Checking a proposed bound for a multi-spin Ising model in a transverse field on a star with three arms

Each site has a spin ½ with Pauli matrices X, Y, Z, and a string is a product of these. A bound on the lowest eigenvalue E₀ is claimed by adding the numbered lines. Is the proof sound, and is the claim true?
  (a) H = Z₁Z₃Z₄ + Z₁Z₂Z₃ + Z₁Z₂Z₄ − 5X₁ − 5X₂ − 5X₃ − 5X₄
    (1) −5X₂ + Z₁Z₂Z₃ ≥ −√26, as these anticommute
    (2) −5X₃ + Z₁Z₃Z₄ ≥ −√26, as these anticommute
    (3) −5X₄ + Z₁Z₂Z₄ ≥ −√26, as these anticommute
    Claim: E₀ ≥ −3√26
  (b) H = −Z₁Z₃Z₄ − Z₁Z₂Z₃ − Z₁Z₂Z₄ − 3X₁ − X₂ − X₃ − X₄
    (1) −3X₁ − Z₁Z₂Z₃ ≥ −√10, as these anticommute
    (2) −X₂ ≥ −1
    (3) −X₃ − Z₁Z₃Z₄ ≥ −√2, as these anticommute
    (4) −X₄ − Z₁Z₂Z₄ ≥ −√2, as these anticommute
    Claim: E₀ ≥ −1 − 2√2 − √10
  (c) H = −Z₁Z₃Z₄ − Z₁Z₂Z₃ − Z₁Z₂Z₄ − 4X₁ − 4X₂ − 4X₃ − 4X₄
    (1) −4X₁ ≥ −4
    (2) −4X₂ − Z₁Z₂Z₃ ≥ −√17, as these anticommute
    (3) −4X₃ − Z₁Z₃Z₄ ≥ −√17, as these anticommute
    (4) −4X₄ − Z₁Z₂Z₄ ≥ −√17, as these anticommute
    Claim: E₀ ≥ −4 − 3√17
  (d) H = Z₁Z₃Z₄ + Z₁Z₂Z₃ + Z₁Z₂Z₄ − 2X₁ − 2X₂ − 2X₃ − 2X₄
    (1) −2X₁ − 2X₂ + Z₁Z₂Z₃ ≥ −3, as these anticommute
    (2) −2X₃ + Z₁Z₃Z₄ ≥ −√5, as these anticommute
    (3) −2X₄ + Z₁Z₂Z₄ ≥ −√5, as these anticommute
    Claim: E₀ ≥ −3 − 2√5

Proved bounds are rounded outwards (lower ones down, upper ones up). Percentages come from the rounded numbers as printed.

(a) Line by line:
(1) (−5X₂ + Z₁Z₂Z₃)² = 26, so the minimum is −√26.
(2) (−5X₃ + Z₁Z₃Z₄)² = 26, so the minimum is −√26.
(3) (−5X₄ + Z₁Z₂Z₄)² = 26, so the minimum is −√26.
The left sides add up to H − (−5X₁), not to H. With the missing term bounded by its size, the argument proves only E₀ ≥ −√26 − √26 − √26 − 5 = −5 − 3√26 ≥ −20.2971, against the claimed −3√26 ≈ −15.2971.

For an upper bound, take the state with X₁ = X₂ = X₃ = X₄ = 1. Only products of the fixed strings have nonzero means, so ⟨Z₁Z₃Z₄⟩ = ⟨Z₁Z₂Z₃⟩ = ⟨Z₁Z₂Z₄⟩ = 0. This gives ⟨H⟩ = −5 − 5 − 5 − 5 = −20. That is below the claimed bound, so the claim is false.

Hence −20.2971 ≤ E₀ ≤ −20, a gap of 1.5% of the trial energy's depth below the spectrum's mean (at 0). Numerically (uncertified) E₀ ≈ −20.1003, so the lower bound has 66% of the slack.

(b) Line by line:
(1) (−3X₁ − Z₁Z₂Z₃)² = 10, so the minimum is −√10.
(2) (−X₂)² = 1, so the minimum is −1.
(3) (−X₃ − Z₁Z₃Z₄)² = 2, so the minimum is −√2.
(4) (−X₄ − Z₁Z₂Z₄)² = 2, so the minimum is −√2.
The left sides add up to H. So the proof is sound, and E₀ ≥ −1 − 2√2 − √10 ≥ −6.9908.

For an upper bound, start from the state with X₁ = X₂ = X₃ = X₄ = 1. With c = cos θ and s = sin θ, U = exp(iθG/2) has U†PU = cP + i·sPG if P anticommutes with G. Apply U in turn for
  G = Z₁Y₂Z₄, c₁ = 40/41, s₁ = 9/41
  G = Z₁Y₃Z₄, c₂ = 40/41, s₂ = 9/41
  G = Z₁Y₂Z₃, c₃ = 40/41, s₃ = 9/41
Only products of the fixed strings have nonzero means in the starting state, so ⟨Z₁Z₃Z₄⟩ = s₂ = 9/41, ⟨Z₁Z₂Z₃⟩ = c₁s₃ = 360/1681, ⟨Z₁Z₂Z₄⟩ = s₁c₃ = 360/1681, ⟨X₁⟩ = c₁c₂c₃ = 64000/68921, ⟨X₂⟩ = c₁c₃ = 1600/1681, ⟨X₃⟩ = c₂c₃ = 1600/1681, ⟨X₄⟩ = c₁c₂ = 1600/1681. This gives ⟨H⟩ = −9/41 − 360/1681 − 360/1681 − 3·(64000/68921) − 1600/1681 − 1600/1681 − 1600/1681 ≤ −6.2890.

Hence −6.9908 ≤ E₀ ≤ −6.2890, a gap of 11% of the trial energy's depth below the spectrum's mean (at 0). Numerically E₀ ≈ −6.3231, so the lower bound has 95% of the slack.

(c) Line by line:
(1) (−4X₁)² = 16, so the minimum is −4.
(2) (−4X₂ − Z₁Z₂Z₃)² = 17, so the minimum is −√17.
(3) (−4X₃ − Z₁Z₃Z₄)² = 17, so the minimum is −√17.
(4) (−4X₄ − Z₁Z₂Z₄)² = 17, so the minimum is −√17.
The left sides add up to H. So the proof is sound, and E₀ ≥ −4 − 3√17 ≥ −16.3694.

For an upper bound, take the state with X₁ = X₂ = X₃ = X₄ = 1. Then ⟨Z₁Z₃Z₄⟩ = ⟨Z₁Z₂Z₃⟩ = ⟨Z₁Z₂Z₄⟩ = 0. This gives ⟨H⟩ = −4 − 4 − 4 − 4 = −16.

Hence −16.3694 ≤ E₀ ≤ −16, a gap of 2.3% of the trial energy's depth below the spectrum's mean (at 0). Numerically E₀ ≈ −16.1257, so the lower bound has 66% of the slack.

(d) Line by line:
(1) X₁ and X₂ commute, and leave the cross term 2(−2X₁)(−2X₂) = 8X₁X₂. The square is 9 + 8X₁X₂, so the minimum is −√17, not −3.
(2) (−2X₃ + Z₁Z₃Z₄)² = 5, so the minimum is −√5.
(3) (−2X₄ + Z₁Z₂Z₄)² = 5, so the minimum is −√5.
The left sides add up to H. With line (1) corrected, the argument proves only E₀ ≥ −√17 − √5 − √5 = −2√5 − √17 ≥ −8.5953, against the claimed −3 − 2√5 ≈ −7.4721.

For an upper bound, start from the state with X₁ = X₂ = X₃ = X₄ = 1. Apply U in turn for
  G = Z₁Y₂Z₄, c₁ = 40/41, s₁ = −9/41
  G = Z₁Y₃Z₄, c₂ = 40/41, s₂ = −9/41
  G = Z₁Y₂Z₃, c₃ = 40/41, s₃ = −9/41
Then ⟨Z₁Z₃Z₄⟩ = s₂ = −9/41, ⟨Z₁Z₂Z₃⟩ = c₁s₃ = −360/1681, ⟨Z₁Z₂Z₄⟩ = s₁c₃ = −360/1681, ⟨X₁⟩ = c₁c₂c₃ = 64000/68921, ⟨X₂⟩ = c₁c₃ = 1600/1681, ⟨X₃⟩ = c₂c₃ = 1600/1681, ⟨X₄⟩ = c₁c₂ = 1600/1681. This gives ⟨H⟩ = −9/41 − 360/1681 − 360/1681 − 2·(64000/68921) − 2·(1600/1681) − 2·(1600/1681) − 2·(1600/1681) ≤ −8.2159. That is below the claimed bound, so the claim is false.

Hence −8.5953 ≤ E₀ ≤ −8.2159, a gap of 4.6% of the trial energy's depth below the spectrum's mean (at 0). Numerically E₀ ≈ −8.2558, so the lower bound has 89% of the slack.